Ground-space overlaps and the gap of a 5-state chain with a matrix-product ground state

On an infinite chain with the states |0⟩, |1⟩, |2⟩, |3⟩, |4⟩, Ω has amplitudes ⋯A(s₁)A(s₂)⋯, where
A(0) = [[0,0,2], [−2,0,0], [0,−1,0]]
A(1) = [[0,0,0], [0,0,0], [0,0,1]]
A(2) = [[0,0,1], [−1,0,0], [0,2,0]]
A(3) = [[0,1,0], [0,0,−2], [−1,0,0]]
A(4) = [[0,1,0], [0,0,1], [−2,0,0]]
In H = Σhᵢ, each h projects 2 adjacent sites on the kernel of their density matrix in Ω. Bound the bulk gap Δ.

All bounds are rounded outwards (lower ones down, upper ones up). Percentages come from the printed bounds.

The entries of A(s₁)A(s₂) give the 2-site states that occur in Ω:
(1,1): −2|03⟩ − 4|04⟩ − |23⟩ − 2|24⟩ − 2|30⟩ − |32⟩ − 2|40⟩ − |42⟩
(1,2): −2|00⟩ + 4|02⟩ − |20⟩ + 2|22⟩
(1,3): 2|01⟩ + |21⟩ − 2|33⟩ + |34⟩ − 2|43⟩ + |44⟩
(2,1): 2|33⟩ + 4|34⟩ − |43⟩ − 2|44⟩
(2,2): −2|03⟩ − 2|04⟩ − |23⟩ − |24⟩ + 2|30⟩ − 4|32⟩ − |40⟩ + 2|42⟩
(2,3): −4|00⟩ − 2|02⟩ − 2|20⟩ − |22⟩ − 2|31⟩ + |41⟩
(3,1): 2|00⟩ + |02⟩ − |13⟩ − 2|14⟩ − 4|20⟩ − 2|22⟩
(3,2): −|10⟩ + 2|12⟩ − |33⟩ − |34⟩ − 2|43⟩ − 2|44⟩
(3,3): 2|03⟩ − |04⟩ + |11⟩ − 4|23⟩ + 2|24⟩ − 2|30⟩ − |32⟩ − 4|40⟩ − 2|42⟩
They span 9 of 25 dimensions. Products of length 2 span all 3×3 matrices and 3 sites have exactly 9 zero-energy states. So on any longer stretch those differ only by their end indices, and Ω is the infinite chain's only one.

Lower bounds. Let εₘ be the least nonzero level of m consecutive terms with open ends. Terms more than 1 apart commute, so their products are ≥ 0, and ‖h‖ ≤ 1. Squaring the block and adding its translates, as Knabe did, then gives Δ ≥ (mεₘ − 1)/(m − 1), which no length below makes positive. A semidefinite program also finds a γ for which H² − γH splits into positive m-term pieces and positive distant products, so Δ ≥ γ.
m | largest matrix | εₘ ≥ | unknowns in the program | γ | seconds
2 | 42 | 0.0871 | 51 | fails (≈ −0.60) | 0.09
3 | 209 | 0.1028 | 2301 | 0.0147 | 8

The transfer map E(X) = ΣA(s)XA(s)ᵀ is [[0,2,5], [5,0,5], [5,5,1]] on X₁₁,X₂₂,X₃₃ and [[0,−1,−5], [0,0,0], [−3,0,0]] on X₁₂,X₂₃,X₃₁ (likewise transposed). From x²(x² − 15)²(x³ − x² − 60x − 165) = 0 its top eigenvalue is λ = 9.328, with left eigenvector L = diag(1, 0.7906, 1.075) and right R = diag(1, 1.265, 1.360). The next in modulus is 4.21e^(±0.96πi), so the correlation length is 1.26.

Inner products of n-site ground states are entries of Eⁿ, here block by block:
E²: [[35,25,15], [25,35,30], [30,15,51]]; [[15,0,0], [0,0,0], [0,3,15]]
E³: [[200,145,315], [325,200,330], [330,315,276]]; [[0,−15,−75], [0,0,0], [−45,0,0]]
They fix δ = ‖G_XY G_YZ − G_XYZ‖, where G projects on the zero-energy states of adjacent stretches X, Y, Z. Following Fannes, Nachtergaele and Werner, cover the chain by blocks XY of m terms, s = |X| = |Z| sites apart. Each is at least εₘ(1 − G), and those projectors add up to an operator with gap at least 1 − 2δ. Averaging over the s placements gives Δ ≥ (s/m)εₘ(1 − 2δ):
2+1+2 sites: δ ≤ 0.733, no bound
2+2+2 sites: δ ≤ 0.334, Δ ≥ (2/3)·0.1028·0.332 ≥ 0.0227
Nachtergaele's martingale method instead sorts an excitation by the leftmost site Z at which it leaves the ground space. If YZ has n sites and m terms, X is infinite and δ√n < 1, then Δ ≥ εₘ(1 − δ√n)²/m:
∞+2+1 sites: δ ≤ 0.384, δ√3 ≤ 0.666, Δ ≥ 0.0871·0.334²/2 ≥ 0.00485
∞+3+1 sites: δ ≤ 0.207, δ√4 ≤ 0.414, Δ ≥ 0.1028·0.586²/3 ≥ 0.0117

One site has density matrix [[0.308,0,0.049,0,0], [0,0.045,0,0,0], [0.049,0,0.235,0,0], [0,0,0,0.206,0.039], [0,0,0,0.039,0.206]]. A single mode Σₓe^(ikx)(Oₓ − ⟨O⟩)Ω is orthogonal to Ω, so Δ is at most its energy f/S, where f and S are the Fourier sums over all x of ⟨O₀†HOₓ⟩ and of the connected Cₓ = ⟨O₀†Oₓ⟩. Cₓ and S come from unrounded values. The 9 best distinct bounds from the |s⟩⟨t|, with k the best multiple of π/2 or π/3 for each O:
O | ⟨O⟩ | C₀, C₁, C₂ | f | k | S | Δ ≤
|0⟩⟨1| | 0 | 0.0453, 0, 0 | 0.03432 − 0.0002696 cos k | 0 | 0.04527 | 0.753
|0⟩⟨2| | 0.0490 | 0.233, −0.0192, 0.00700 | 0.215 + 0.0104 cos k | π | 0.291 | 0.704
|0⟩⟨3| | 0 | 0.206, −0.0194, 0.0200 | 0.1498 + 0.0005483 cos k | π | 0.3047 | 0.490
|0⟩⟨4| | 0 | 0.206, 0.0526, 0.00637 | 0.147 + 0.00755 cos k | 0 | 0.335 | 0.462
|2⟩⟨3| | 0 | 0.206, 0.0360, 0.0150 | 0.276 − 0.00977 cos k | 0 | 0.328 | 0.812
|2⟩⟨4| | 0 | 0.206, −0.0194, 0.0236 | 0.1675 − 0.0003804 cos k | π | 0.3127 | 0.537
|3⟩⟨0| | 0 | 0.308, −0.0194, 0.0200 | 0.3012 + 0.005672 cos k | π | 0.4075 | 0.726
|4⟩⟨0| | 0 | 0.308, 0.0526, 0.00637 | 0.336 + 0.0186 cos k | 0 | 0.438 | 0.810
|4⟩⟨2| | 0 | 0.235, −0.0194, 0.0236 | 0.2353 − 0.009870 cos k | π | 0.3421 | 0.717
Optimizing a plane wave of one tensor that replaces the A's on 1, 2, 3 sites (36, 180, 900 parameters, 7 s) gives Δ ≤ 0.108, 0.0955, 0.0938 at k = π.

So 0.0227 ≤ Δ ≤ 0.0938, a width of 76% of the upper bound. Overlapping blocks reach 24% of the upper bound, and the martingale method 12%.